A quantum dot of 19 unit cubes in three layers

Layer 1:
· · · ·
A B C D
E F G H

Layer 2:
· I J ·
K L M ·
N O P Q

Layer 3:
· · · ·
· · · ·
· R S ·

Layers are stacked along z, with x to the right and y up the page. Bound the lowest eigenvalue λ of the continuum −∇² in the union of A to S, with ψ = 0 on its surface. Is the seven-point finite-difference eigenvalue a bound here?

Bounds are rounded outwards (lower ones down, upper ones up). Gaps come from the printed bounds.

Enlarging the dot lowers λ, so the enclosing 4×3×3 box gives λ ≥ π²(1/16 + 1/9 + 1/9) ≥ 2.810. The ball of the same volume 19, with a radius just under 1.6554, lies lower too (Faber–Krahn), so λ ≥ π²/1.6554² ≥ 3.601. Along a wall-to-wall chord of length ℓ, the kinetic energy is at least π²/ℓ² per unit probability. Summed over the axis-parallel chords through a point, 1/ℓ² is 1/16 + 1/9 + 1/9 = 41/144 in O and P; 1/16 + 1/9 + 1/4 = 61/144 in F and G; 1/9 + 1/9 + 1/4 = 17/36 in L and M; 1/16 + 1/4 + 1/4 = 9/16 in A, B, C, E, H and N; 1/9 + 1/4 + 1/4 = 11/18 in K; 1/16 + 1/4 + 1 = 21/16 in D and Q; and no less in I, J, R and S. So λ ≥ 41π²/144 ≥ 2.810.

A plane section, which costs at least its own lowest level (certified separately), can replace two of the chords. Each cube then pays for its section and for the chord normal to it.

normal | sections and their lower bounds | a cheapest cube | λ ≥
x | BFILOR, CGJMPS 4.47; AEKN 4.93; DHQ 9.58 | B: 4.47 + π²/16 | 5.08
y | EFGHNOPQRS 2.28; ABCDKLM 3.49; IJ 12.33 | O: 2.28 + π²/9 | 3.37
z | IJKLMNOPQ 2.67; ABCDEFGH 3.08; RS 12.33 | O: 2.67 + π²/9 | 3.76

The inscribed 3×2×2 box ABCEFGKLMNOP gives λ ≤ 11π²/18 ≤ 6.032. A better trial state mixes the normalized ground states of four boxes, each extended by zero: u₁ on ABCEFGKLMNOP (3×2×2, level 6.032), u₂ on ABCDEFGH (4×2×1, level 12.96), u₃ on FGOPRS (2×1×3, level 13.44) and u₄ on IJLMOP (2×3×1, level 13.44). Where they overlap, (∫uᵢuⱼ, ∫∇uᵢ·∇uⱼ) is (0.534, 2.97) for u₁u₂; (0.394, 1.84) for u₁u₃ and u₁u₄; (0.182, 0.763) for u₂u₃; (0.256, 1.20) for u₃u₄. These are rounded to the safe side, and ψ = 25u₁ + u₂ + 2u₃ + 2u₄ has ∫ψ² ≥ 742.276 and ∫|∇ψ|² ≤ 4419.632, so λ ≤ 5.955.

Hersch's method gives each shared face its own number p, and adds p∫ψ² over that face to the energy on one side and −p∫ψ² on the other, which changes nothing in total. Each cube then separates into intervals with these Robin coefficients at their ends (∞ at walls), and λ is at least the lowest cube's level. The table gives each interval's two coefficients and its ground state, with rounded constants and coordinates measured within the cube, and adds up the exact levels, each rounded down.

cube | x ends: ground state | y | z | level ≥
A | (∞, −0.8): sin(0.759x) | (0, ∞): cos(πy/2) | (∞, −0.1): sin(1.50z) | 0.57 + 2.46 + 2.26 = 5.29
B | (0.8, 0.4): cos(1.03x − 0.66) | (0.1, ∞): sin(1.63(1−y)) | (∞, −0.4): sin(1.26z) | 1.06 + 2.66 + 1.59 = 5.31
C | (−0.4, 2.3): sin(0.768(1−x) + 0.32) | (0.1, ∞): sin(1.63(1−y)) | (∞, −0.2): sin(1.43z) | 0.59 + 2.66 + 2.05 = 5.30
D | (−2.3, ∞): sinh(2.25(1−x)) | (−0.8, ∞): sin(0.759(1−y)) | (∞, ∞): sin(πz) | −5.06 + 0.57 + 9.86 = 5.37
E | (∞, −0.7): sin(0.921x) | (∞, 0): sin(πy/2) | (∞, −0.2): sin(1.43z) | 0.84 + 2.46 + 2.05 = 5.35
F | (0.7, 0.2): cos(0.889x − 0.67) | (∞, −0.1): sin(1.50y) | (∞, −0.1): sin(1.50z) | 0.78 + 2.26 + 2.26 = 5.30
G | (−0.2, 1.6): sin(0.851(1−x) + 0.49) | (∞, −0.1): sin(1.50y) | (∞, 0): sin(πz/2) | 0.72 + 2.26 + 2.46 = 5.44
H | (−1.6, ∞): sinh(1.43(1−x)) | (∞, 0.8): sin(1.96y) | (∞, 0.6): sin(1.88z) | −2.04 + 3.83 + 3.53 = 5.32
I | (∞, 0.6): sin(1.88x) | (−2.8, ∞): sinh(2.78(1−y)) | (∞, ∞): sin(πz) | 3.53 − 7.72 + 9.86 = 5.67
J | (−0.6, ∞): sin(1.05(1−x)) | (−2.4, ∞): sinh(2.36(1−y)) | (∞, ∞): sin(πz) | 1.10 − 5.56 + 9.86 = 5.40
K | (∞, −1): x | (0.1, ∞): sin(1.63(1−y)) | (0.1, ∞): sin(1.63(1−z)) | 2.66 + 2.66 = 5.32
L | (1, 0.2): cos(0.990x − 0.79) | (−0.1, 2.8): sin(1.10(1−y) + 0.38) | (0.4, ∞): sin(1.79(1−z)) | 0.97 + 1.22 + 3.20 = 5.39
M | (−0.2, ∞): sin(1.43(1−x)) | (−0.5, 2.4): sin(0.651(1−y) + 0.26) | (0.2, ∞): sin(1.69(1−z)) | 2.05 + 0.42 + 2.85 = 5.32
N | (∞, −0.9): sin(0.542x) | (∞, −0.1): sin(1.50y) | (0.2, ∞): sin(1.69(1−z)) | 0.29 + 2.26 + 2.85 = 5.40
O | (0.9, 0.4): cos(1.06x − 0.70) | (∞, 0.1): sin(1.63y) | (0.1, 2.8): sin(1.24(1−z) + 0.42) | 1.12 + 2.66 + 1.52 = 5.30
P | (−0.4, 2.4): sin(0.783(1−x) + 0.32) | (∞, 0.5): sin(1.84y) | (0, 2.5): cos(1.14z) | 0.61 + 3.37 + 1.30 = 5.28
Q | (−2.4, ∞): sinh(2.36(1−x)) | (∞, ∞): sin(πy) | (−0.6, ∞): sin(1.05(1−z)) | −5.56 + 9.86 + 1.10 = 5.40
R | (∞, 0.4): sin(1.79x) | (∞, ∞): sin(πy) | (−2.8, ∞): sinh(2.78(1−z)) | 3.20 + 9.86 − 7.72 = 5.34
S | (−0.4, ∞): sin(1.26(1−x)) | (∞, ∞): sin(πy) | (−2.5, ∞): sinh(2.46(1−z)) | 1.59 + 9.86 − 6.08 = 5.37

Hence λ ≥ 5.28, set by P, which beats the planes' 5.08. Subdividing tightens this. Each row below uses the optimal p on its grid for the lower bound, and Rayleigh–Ritz with piecewise triquadratic functions for the upper one. Graded parts grow as 1:3:5 from both ends.

parts per side | numbers p | functions | lower | upper | gap/upper | time
1 | 31 | 67 | 5.35 | 5.70 | 6.1% | 10 ms
2 equal | 352 | 839 | 5.44 | 5.62 | 3.2% | 50 ms
4 equal | 3232 | 8143 | 5.514 | 5.601 | 1.6% | 0.8 s
4 graded | 3232 | 8143 | 5.537 | 5.596 | 1.1% | 0.8 s
6 graded | 11376 | 29207 | 5.562 | 5.592 | 0.54% | 8.9 s

On a box, the seven-point Laplacian always underestimates λ. On this region it gives, in floating point:

spacing | inner points | eigenvalue | verdict
1/2 | 67 | 5.558 | too low
1/3 | 308 | 5.622 | too high
1/4 | 839 | 5.630 | too high
1/6 | 3227 | 5.625 | too high
1/8 | 8143 | 5.618 | too high

It errs on both sides, so it is no bound of either kind.